Three-index conditions on a few orbitals: PbCl, (9e, 7o)

The bond length is set to 2.49 Å. H is the Coulomb Hamiltonian of 9 electrons in the 7 natural orbitals of a ²B₁ CASSCF/def2-SVP (core potential on Pb) solution, with 15 inner orbitals (8 a₁, 1 a₂, 3 b₁, 3 b₂) kept full. This finite model is defined by its integrals in double precision, and its lower bounds say nothing about the continuum.

Orbitals (C2v labels; main atomic weights):
1 (b₁), 2 (b₂): Cl 3pπ
3 (a₁): σ; Pb 6s 77%, Cl 3p 19%
4 (a₁): mixed σ; Cl 3p 61%, Pb 6p 21%
5 (b₁): Pb 6pπ
6 (a₁): σ*; Pb 6p 63%, Cl 3p 17%, non-valence 13%
7 (b₂): Pb 6pπ

The determinant Φ with occupations |2222100⟩ and unpaired spins up lies at −651.2325 hartree. E is H's lowest doublet eigenvalue, in millihartree (mEh) from there, and −E will be called the correlation energy. On which orbitals must T1 and T2′ be imposed to mend the DQG lower bound?

Energy bounds are rounded outwards (lower ones down, upper ones up). The gaps and percentages that follow come from the printed numbers.

⟨H⟩ is linear in the one- and two-electron density matrices (the moments), so its minimum under conditions that every state obeys is a lower bound, here certified in interval arithmetic. The minimizing moments are called the optimum. With annihilators a, occupations n = a†a and their total N, ⟨B†B⟩ ≥ 0 for any linear combination B of monomials aa (D), a†a† (Q) or a†a (G). For aaa (T1) or a†aa (T2), the three-electron terms cancel in ⟨B†B + BB†⟩ ≥ 0. T2′ is ⟨B†B + CC†⟩ ≥ 0, where C is of type a†aa and B adds single annihilators to it. With S_z = S = 1/2, the sum rules are ⟨X(N↑ − 5)⟩ = ⟨X(N↓ − 4)⟩ = ⟨XS₊⟩ = 0 for X = 1 or a†a.

Full CI (124 ²B₁ functions) gives a state Ψ with the leading weights |2222100⟩ 0.970, |2220120⟩ 0.0076, |2121111⟩ 0.0075, |2202102⟩ 0.0043, |2211102⟩ 0.0020, |1221210⟩ 0.0019 and occupations 1.996, 1.986, 1.986, 1.970, 1.003, 0.031, 0.027. Ψ proves E ≤ −28.1183 and is numerically exact, so a lower bound's gap to that is its own slack. DQG gives E ≥ −29.693 in 0.2 s, a gap of 1.5747 mEh, or 5.6% of the correlation energy.

Restricted to k orbitals, T1 and T2′ are matrices with one row for each operator, or C(2k,3) + 2k C(2k,2) + 2k rows. The DQG optimum, with (uncertified) occupations 1.995, 1.984, 1.984, 1.968, 1.007, 0.033, 0.030, violates them by over 10⁻⁵ on 6 of the 21 pairs, 25 of the 35 triples and 35 of the 35 quadruples of orbitals. An eigenvalue is the least value of a condition's mean square over B with coefficients of norm 1. Each line below adds the conditions on one of the most violated sets to DQG, or on all sets of a size at once, as separate matrices.
orbitals | rows | lowest eigenvalue | E ≥ | DQG gap closed
{4,6} | 32 | −0.00062 | −29.679 | 0.9%
{3,4} | 32 | −0.00053 | −29.684 | 0.6%
{3,4,6} | 116 | −0.0016 | −29.497 | 12%
{2,3,4} | 116 | −0.0011 | −29.656 | 2.3%
{4,5,6} | 116 | −0.00095 | −29.652 | 2.6%
{2,3,4,7} | 288 | −0.0036 | −29.475 | 14%
{3,4,6,7} | 288 | −0.0033 | −29.221 | 30%
{2,3,6,7} | 288 | −0.0026 | −29.552 | 9.0%
{3,4,5,6} | 288 | −0.0021 | −29.409 | 18%
all pairs | 672 | – | −29.666 | 1.7%
all triples | 4060 | – | −29.374 | 20%

Now grow the best of those quadruples, 3 [σ], 4 [mixed σ], 6 [σ*] and 7 [Pb 6pπ], by adding each time the orbital that exposes the lowest eigenvalue. The DQG optimum violates T1 on the set. Take B₁ = a₆↑a₄↓a₄↑ and B₂ = a₆↑a₄↑a₃↓ (braces are anticommutators).
rounded mean of | Ψ | DQG
{B₁†, B₁} = n₄↑n₄↓n₆↑ + (1−n₄↑)(1−n₄↓)(1−n₆↑) = 1 − n₄↑ − n₄↓ − n₆↑ + n₄↑n₄↓ + n₄↑n₆↑ + n₄↓n₆↑ | 0.0024 | 0.0018
{B₂†, B₂} = n₃↓n₄↑n₆↑ + (1−n₃↓)(1−n₄↑)(1−n₆↑) | 0.0021 | 0.0007
{B₁†, B₂} = −[n₄↑n₆↑ − (1−n₄↑)(1−n₆↑)]a†₄↓a₃↓ = (1 − n₄↑ − n₆↑)a†₄↓a₃↓ | −0.0012 | −0.0021
In the last column the cross term's size exceeds the Cauchy–Schwarz limit √(0.0018×0.0007) = 0.0011. For B = B₁ + B₂, ⟨B†B + BB†⟩ = 0.0018 + 0.0007 − 2×0.0021 = −0.0017, against 0.0021 in Ψ.
The DQG optimum violates T2′ on the set. Take B₁ = a†₆↑a₇↑a₄↓, B₂ = a†₇↓a₆↓a₃↓ and B₃ = a†₇↓a₆↓a₄↓, with {B₁†, B₂} = 0.
rounded mean of | Ψ | DQG
{B₁†, B₁} = n₄↓(1−n₆↑)n₇↑ + (1−n₄↓)n₆↑(1−n₇↑) = n₆↑ − n₄↓n₆↑ + n₄↓n₇↑ − n₆↑n₇↑ | 0.0161 | 0.0162
{B₂†, B₂} = n₃↓n₆↓(1−n₇↓) + (1−n₃↓)(1−n₆↓)n₇↓ | 0.0167 | 0.0145
{B₃†, B₃} = n₄↓n₆↓(1−n₇↓) + (1−n₄↓)(1−n₆↓)n₇↓ | 0.0033 | 0.0014
{B₁†, B₃} = [n₄↓ + (1−n₄↓)]a†₇↑a†₇↓a₆↓a₆↑ = a†₇↑a†₇↓a₆↓a₆↑ | 0.0040 | 0.0048
{B₂†, B₃} = [n₆↓(1−n₇↓) − (1−n₆↓)n₇↓]a†₃↓a₄↓ = (n₆↓ − n₇↓)a†₃↓a₄↓ | 0.0049 | 0.0047
For B = B₁ + B₂ − 3B₃, the last column gives ⟨B†B + BB†⟩ = 0.0162 + 0.0145 + 9×0.0014 − 6×0.0048 − 6×0.0047 = −0.0137, against 0.0091 in Ψ. With 288 rows on {3,4,6,7} (0.3 s), E ≥ −29.221: 30% of the DQG gap is closed.

Adding orbital 1, 2 or 5 would expose an eigenvalue of −0.0013, −0.0048 or −0.0035, so 2 [Cl 3pπ] is next. The previous optimum violates T1 on the enlarged set. For B = a₇↓a₆↑a₂↓, {B†, B} = n₂↓n₆↑n₇↓ + (1−n₂↓)(1−n₆↑)(1−n₇↓) = 1 − n₂↓ − n₆↑ − n₇↓ + n₂↓n₆↑ + n₂↓n₇↓ + n₆↑n₇↓ has the mean 0.0004 in Ψ, but −0.0009 in that optimum.
The previous optimum violates T2′ on the enlarged set. Take B₁ = a†₇↑a₃↓a₂↓ and B₂ = a†₃↑a₇↓a₂↓.
rounded mean of | Ψ | optimum
{B₁†, B₁} = n₂↓n₃↓(1−n₇↑) + (1−n₂↓)(1−n₃↓)n₇↑ = n₇↑ + n₂↓n₃↓ − n₂↓n₇↑ − n₃↓n₇↑ | 0.9799 | 0.9829
{B₂†, B₂} = n₂↓(1−n₃↑)n₇↓ + (1−n₂↓)n₃↑(1−n₇↓) | 0.0058 | 0.0032
{B₁†, B₂} = −[n₂↓ + (1−n₂↓)]a†₃↑a†₃↓a₇↓a₇↑ = −a†₃↑a†₃↓a₇↓a₇↑ | 0.0655 | 0.0675
In the last column the cross term's size exceeds the Cauchy–Schwarz limit √(0.9829×0.0032) = 0.0561. For B = B₁ − 11B₂, ⟨B†B + BB†⟩ = 0.9829 + 121×0.0032 − 22×0.0675 = −0.1149, against 0.2407 in Ψ. With 580 rows on {2,3,4,6,7} (0.8 s), E ≥ −28.726: 61% of the DQG gap is closed.

Adding orbital 1 or 5 would expose an eigenvalue of −0.0035 or −0.0030, so 1 [Cl 3pπ] is next. The previous optimum violates T1 on the enlarged set. Take B₁ = a₄↑a₂↑a₁↓, B₂ = a₆↑a₂↑a₁↓ and B₃ = a₇↑a₆↑a₁↓.
rounded mean of | Ψ | optimum
{B₁†, B₁} = n₁↓n₂↑n₄↑ + (1−n₁↓)(1−n₂↑)(1−n₄↑) = 1 − n₁↓ − n₂↑ − n₄↑ + n₁↓n₂↑ + n₁↓n₄↑ + n₂↑n₄↑ | 0.97862 | 0.97716
{B₂†, B₂} = n₁↓n₂↑n₆↑ + (1−n₁↓)(1−n₂↑)(1−n₆↑) | 0.01252 | 0.01157
{B₃†, B₃} = n₁↓n₆↑n₇↑ + (1−n₁↓)(1−n₆↑)(1−n₇↑) | 0.00358 | 0.00186
{B₁†, B₂} = [n₁↓n₂↑ − (1−n₁↓)(1−n₂↑)]a†₄↑a₆↑ = −(1 − n₁↓ − n₂↑)a†₄↑a₆↑ | −0.01088 | −0.01211
{B₁†, B₃} = [n₁↓ + (1−n₁↓)]a†₂↑a†₄↑a₇↑a₆↑ = a†₂↑a†₄↑a₇↑a₆↑ | 0.04173 | 0.04146
{B₂†, B₃} = −[n₁↓n₆↑ − (1−n₁↓)(1−n₆↑)]a†₂↑a₇↑ = (1 − n₁↓ − n₆↑)a†₂↑a₇↑ | −0.00176 | −0.00180
For B = B₁ − 3B₂ − 23B₃, the last column gives ⟨B†B + BB†⟩ = 0.97716 + 9×0.01157 + 529×0.00186 + 6×0.01211 − 46×0.04146 − 138×0.00180 = −0.01767, against 0.88794 in Ψ.
The previous optimum violates T2′ on the enlarged set. Take B₁ = a†₆↓a₃↓a₁↓, B₂ = a†₄↑a₆↑a₁↓ and B₃ = a†₃↑a₆↑a₁↓.
rounded mean of | Ψ | optimum
{B₁†, B₁} = n₁↓n₃↓(1−n₆↓) + (1−n₁↓)(1−n₃↓)n₆↓ = n₆↓ + n₁↓n₃↓ − n₁↓n₆↓ − n₃↓n₆↓ | 0.9775 | 0.9792
{B₂†, B₂} = n₁↓(1−n₄↑)n₆↑ + (1−n₁↓)n₄↑(1−n₆↑) | 0.0141 | 0.0135
{B₃†, B₃} = n₁↓(1−n₃↑)n₆↑ + (1−n₁↓)n₃↑(1−n₆↑) | 0.0036 | 0.0016
{B₁†, B₂} = −[n₁↓ + (1−n₁↓)]a†₃↓a†₄↑a₆↓a₆↑ = −a†₃↓a†₄↑a₆↓a₆↑ | 0.0104 | 0.0099
{B₁†, B₃} = [n₁↓ + (1−n₁↓)]a†₃↑a†₃↓a₆↓a₆↑ = a†₃↑a†₃↓a₆↓a₆↑ | −0.0331 | −0.0365
{B₂†, B₃} = −[n₁↓n₆↑ − (1−n₁↓)(1−n₆↑)]a†₃↑a₄↑ = (1 − n₁↓ − n₆↑)a†₃↑a₄↑ | −0.0025 | −0.0040
For B = B₁ + 5B₂ + 20B₃, the last column gives ⟨B†B + BB†⟩ = 0.9792 + 25×0.0135 + 400×0.0016 + 10×0.0099 − 40×0.0365 − 200×0.0040 = −0.2043, against 1.0500 in Ψ. With 1,024 rows on {1,2,3,4,6,7} (1.2 s), E ≥ −28.490: 76% of the DQG gap is closed.

Orbital 5 [Pb 6pπ] comes last. With 1,652 rows on {1,2,3,4,5,6,7} (2.7 s), E ≥ −28.1420: 98% of the DQG gap is closed, and 0.0237 mEh (0.084% of the correlation energy) is left.

Leaving one orbital out loses part of the full gain, from DQG to T1 and T2′ on all orbitals:
orbital | occupation in Ψ | E ≥ | share of the full gain lost
1 [Cl 3pπ] | 1.996 | −28.526 | 25%
2 [Cl 3pπ] | 1.986 | −28.764 | 40%
3 [σ] | 1.986 | −29.401 | 81%
4 [mixed σ] | 1.970 | −29.322 | 76%
5 [Pb 6pπ] | 1.003 | −28.490 | 22%
6 [σ*] | 0.031 | −29.235 | 70%
7 [Pb 6pπ] | 0.027 | −29.033 | 57%

So 5 of the 7 orbitals, with 35% of the rows, bring 62% of what all 7 gain.